The best order of 4 unequal parallel dipoles in a linear harmonic trap

4 classical particles move on the x axis: 2 of kind A (moment q = 1, trap energy 0.5x² − 0.5x), 1 of kind B (moment q = 1, trap energy 0.5x² − 0.2x) and 1 of kind C (moment q = 3, trap energy 1.5x²). A pair at distance r adds qq′/r³. Find the order in the ground state, and enclose its energy E₀.

Bounds, including the cost of other orders, are rounded outwards (lower ones down, upper ones up), and the closest rival's energy down and its slack up. Percentages come from the printed bounds.

In a fixed order each pair energy is convex in x′ − x, so it lies above its tangent at trial positions, a constant force 3qq′/r⁴. The particles then decouple. With G the net force on one from the others and the linear term, minimizing kx²/2 − Gx, where k = q, gives E ≥ E_trial − Σ (kx − G)²/(2k) for that whole order. Take BCAA at −1.7, −0.2, 1.2, 2.4. For each later particle, a row gives the distance, the pair energy and the force on that particle.
B₁ | 1.5, 0.8889, 1.7778 | 2.9, 0.041, 0.0424 | 4.1, 0.0145, 0.0106
C₂ | 1.4, 1.0933, 2.3428 | 2.6, 0.1707, 0.1969
A₃ | 1.2, 0.5787, 1.4468
particle | G | kx | slack
B₁ | −1.6308 | −1.7 | 0.00239
C₂ | −0.7619 | −0.6 | 0.00437
A₃ | 1.4384 | 1.2 | 0.0284
A₄ | 2.1543 | 2.4 | 0.0302
The rows' pair energies sum to 0.9444 + 1.264 + 0.5787, and the trap adds 3.6450. The minimum for BCAA is therefore in [6.366, 6.433].

trial for BCAA | lower | upper | gap/E₀
equal spacing 1.4 from −1.7, matched to the equilibrium | 5.3 | 6.6 | 20%
equilibrium rounded to 0.1 | 6.366 | 6.433 | 1.0%
equilibrium rounded to 0.01 | 6.4240 | 6.4265 | 0.039%
equilibrium rounded to 0.001 | 6.426177 | 6.426222 | 0.00070%

The closest rival, CBAA, taken at −1.01, 0.34, 1.39, 2.52, has the unbalanced forces −0.009, −0.031, 0.009, 0.011, so it can't go below its energy less its slack, 6.864 − 0.001 = 6.863. Certifying all 12 orders at their equilibria, in interval arithmetic, took 0.01 s.
rank | order | spacings | E, at least
1 | BCAA | 1.49, 1.41, 1.16 | 6.426217
2 | CBAA | 1.35, 1.05, 1.13 | 6.864
3 | CABA | 1.35, 1.03, 1.13 | 7.175
4 | ACBA | 1.44, 1.37, 1.17 | 7.282
5 | CAAB | 1.35, 1.03, 1.10 | 7.51
6 | BACA | 1.13, 1.31, 1.55 | 7.53
7 | ACAB | 1.44, 1.38, 1.13 | 7.62
8 | ABCA | 1.10, 1.32, 1.55 | 7.87
9 | AACB | 1.10, 1.29, 1.50 | 8.72
10 | BAAC | 1.11, 1.00, 1.26 | 9.68
11 | ABAC | 1.07, 1.00, 1.26 | 10.00
12 | AABC | 1.08, 0.98, 1.26 | 10.30
The first equilibrium's energy is at most 6.426218. So 6.426217 ≤ E₀ ≤ 6.426218, and the ground state is BCAA. Any other order costs at least 0.43 more, about 6.7% of E₀.